One electron on the bare nuclei of C₄H₉N (SMILES CC1(N)CC1)

The 14 nuclei of C₄H₉N are fixed by this idealized Z-matrix, in bohr and degrees:
C1
C2 C1 2.85
N3 C2 2.75 C1 116
C4 C2 2.85 C1 118 N3 −145
C5 C4 2.85 C2 60 C1 −110
H6 C1 2.05 C2 110 N3 60
H7 C1 2.05 C2 112 N3 180
H8 C1 2.05 C2 110 N3 −60
H9 N3 1.95 C2 111 C1 −60
H10 N3 1.95 C2 111 C1 60
H11 C4 2.05 C2 119 C5 105
H12 C4 2.05 C2 118 C5 −105
H13 C5 2.05 C2 118 C4 105
H14 C5 2.05 C2 119 C4 −105
One nonrelativistic electron in ℝ³ has H = −½Δ − Σ Zᵢ/rᵢ in atomic units. We enclose the deepest levels of this ion, C₄H₉N³⁹⁺.

Bounds are rounded outwards (lower ones down, upper ones up). Percentages come from the printed numbers.

Near a nucleus Z, the other 13 attract by Φ + U₁ + U₂ + …, where the multipole Uₗ has the angular mean square (Mₗrˡ)²/(2l+1), so M₁ is the field. Its 1s level should be near e = −Z²/2 − Φ. Distances are shown rounded, but all sums use them unrounded.
C1: Φ = 6/2.85 + 7/4.75 + 6/4.89 + 6/4.93 + 3×1/2.05 + 2×1/5.22 + 1/5.24 + 1/6.60 + 1/6.66 + 1/5.30 ≈ 8.552, so e ≈ −26.552. The fields, 0.74 from C2, 0.31 from N3, 0.25 from C4, 0.25 from C5 and 9 more, combine to M₁ = 1.32; M₂ = 0.261 and M₃ = 0.202.
C2: Φ = 3×6/2.85 + 7/2.75 + 2×1/4.04 + 1/4.09 + 2×1/3.90 + 2×1/4.24 + 2×1/4.22 ≈ 11.059, so e ≈ −29.059. The fields, 0.93 from N3, 0.74 from C1, 0.74 from C4, 0.74 from C5 and 9 more, combine to M₁ = 0.415; M₂ = 0.408 and M₃ = 0.285.
N3: Φ = 6/4.75 + 6/2.75 + 6/4.76 + 6/4.73 + 2×1/5.26 + 1/6.51 + 2×1/1.95 + 1/6.53 + 1/5.08 + 1/5.03 + 1/6.49 ≈ 8.238, so e ≈ −32.738. The fields, 0.79 from C2, 0.27 from C5, 0.27 from C1, 0.26 from C4 and 9 more, combine to M₁ = 1.44; M₂ = 0.335 and M₃ = 0.199.
C4: Φ = 6/4.89 + 2×6/2.85 + 7/4.76 + 1/5.75 + 1/5.16 + 1/6.54 + 1/5.60 + 1/6.36 + 2×1/2.05 + 1/4.17 + 1/4.18 ≈ 9.221, so e ≈ −27.221. The fields, 0.74 from C2, 0.74 from C5, 0.31 from N3, 0.25 from C1 and 9 more, combine to M₁ = 1.60; M₂ = 0.340 and M₃ = 0.191.
C5: Φ = 6/4.93 + 2×6/2.85 + 7/4.73 + 1/6.57 + 1/5.23 + 1/5.81 + 1/6.33 + 1/5.58 + 1/4.18 + 1/4.17 + 2×1/2.05 ≈ 9.216, so e ≈ −27.216. The fields, 0.74 from C2, 0.74 from C4, 0.31 from N3, 0.25 from C1 and 9 more, combine to M₁ = 1.60; M₂ = 0.341 and M₃ = 0.191.

Cutting space into disjoint balls and their exterior, with Neumann conditions, lowers every level. For a nucleus alone in a ball of radius d, the slopes of hydrogen's regular s and p solutions at Zd give floors, in units of Z²: N (d = 0.8) has its first two levels above −0.503×49 and −0.181×49; C (d = 0.9) has its first two levels above −0.504×36 and −0.183×36; H (d = 0.6) has no level under −2.557. In C2's ball the others attract by at most Σ Z/(distance − 0.9) ≈ 3×6/1.95 + 7/1.85 + 2×1/3.14 + 1/3.19 + 2×1/3.000 + 2×1/3.34 + 2×1/3.32, which rounds up to 15.9. The exterior's potential is harmonic, so it is lowest on some ball's surface. For each ball, here are that attraction, the floors under its first two levels, and the floor under the potential on its surface.
ball | others | first | second | surface
C1 | 11.8 | −30.0 | −18.4 | −18.5
C2 | 15.9 | −34.1 | −22.5 | −22.6
N3 | 10.9 | −35.6 | −19.8 | −19.7
C4, C5 | 12.9 | −31.1 | −19.5 | −19.6
H9 (the worst H) | 12.2 | −14.8 | – | −13.9
So at most 5 levels lie under ρ = −22.6, set by C2's surface, and the ground energy is at least −35.6, against −800 for the united atom.

With that count, Temple's lower bound lies about σ²/(−22.6 − e) under the energy of a trial function with variance σ². A plain 1s has σ² ≈ M₁²/Z² + 9M₂²/2Z⁴ + 45M₃²/Z⁶. The factor 1 + Σ Uₗ(1/(lZ²) + r/((l+1)Z)), over l ≤ L, cancels those multipoles and gains about 9M₁²/4Z⁴ + 15M₂²/2Z⁶ + 525M₃²/8Z⁸.
C1: σ² ≈ 1.32²/36 + 0.261²/288 + 0.202²/1037 ≈ 0.049, and with every remainder bounded it is at most 0.049, costing 0.049/3.95 = 0.012. Polarizing gains 0.0030 + 1.1×10⁻⁵ + 1.6×10⁻⁶, and leaves σ² ≤ 0.00058, 0.00016, 9.9×10⁻⁵ for L = 1, 2, 3.
C2: σ² ≈ 0.415²/36 + 0.408²/288 + 0.285²/1037 ≈ 0.0054, and with every remainder bounded it is at most 0.0056, costing 0.0056/6.46 = 0.00087. Polarizing gains 0.00030 + 2.7×10⁻⁵ + 3.2×10⁻⁶, and leaves σ² ≤ 0.00071, 9.3×10⁻⁵, 4.7×10⁻⁶ for L = 1, 2, 3.
N3: σ² ≈ 1.44²/49 + 0.335²/534 + 0.199²/2614 ≈ 0.043, and with every remainder bounded it is at most 0.043, costing 0.043/10.1 = 0.0043. Polarizing gains 0.0019 + 7.2×10⁻⁶ + 4.5×10⁻⁷, and leaves σ² ≤ 0.00036, 5.4×10⁻⁵, 3.5×10⁻⁵ for L = 1, 2, 3.
C4: σ² ≈ 1.60²/36 + 0.340²/288 + 0.191²/1037 ≈ 0.072, and with every remainder bounded it is at most 0.072, costing 0.072/4.62 = 0.016. Polarizing gains 0.0044 + 1.9×10⁻⁵ + 1.4×10⁻⁶, and leaves σ² ≤ 0.00096, 0.00023, 0.00019 for L = 1, 2, 3.
C5: σ² ≈ 1.60²/36 + 0.341²/288 + 0.191²/1037 ≈ 0.072, and with every remainder bounded it is at most 0.072, costing 0.072/4.62 = 0.016. Polarizing gains 0.0044 + 1.9×10⁻⁵ + 1.4×10⁻⁶, and leaves σ² ≤ 0.00097, 0.00023, 0.00019 for L = 1, 2, 3.

Lehmann's method treats the 5 functions together: if (H−λ)(H−ρ) is negative on the span of m of them, m levels lie between λ and ρ. Terms between sites are bounded by Cauchy–Schwarz. This and Ritz's upper bounds take 0.7 s of interval arithmetic. The table has each level's enclosure without polarization, its widths before rounding as L grows, and the best enclosure.
level | near | L=0 | widths at L=1, 2, 3 | best | width/Φ
1 | N3 | [−32.7422, −32.7379] | 3×10⁻⁵, 5×10⁻⁶, 3×10⁻⁶ | [−32.739902, −32.739898] | 5×10⁻⁵%
2 | C2 | [−29.06013, −29.05926] | 0.0001, 1×10⁻⁵, 8×10⁻⁷ | [−29.0595975, −29.0595965] | 9×10⁻⁶%
3 | C4 | [−27.237, −27.220] | 0.0003, 0.0001, 0.0001 | [−27.2252, −27.2250] | 0.002%
4 | C5 | [−27.232, −27.216] | 0.0003, 0.0001, 0.0001 | [−27.2209, −27.2206] | 0.003%
5 | C1 | [−26.565, −26.551] | 0.0001, 4×10⁻⁵, 2×10⁻⁵ | [−26.55481, −26.55477] | 0.0005%

Only the rounding of the Z-matrix makes Φ differ within {C4, C5}, which symmetry would make equivalent. The C levels spread over at least 2.50, from C2 up to C1. To more digits C4's e is in [−27.2205666, −27.2205665], so level 3 lies between 0.00443 and 0.00464 below it. The balls' −35.6 was 8.7% too low.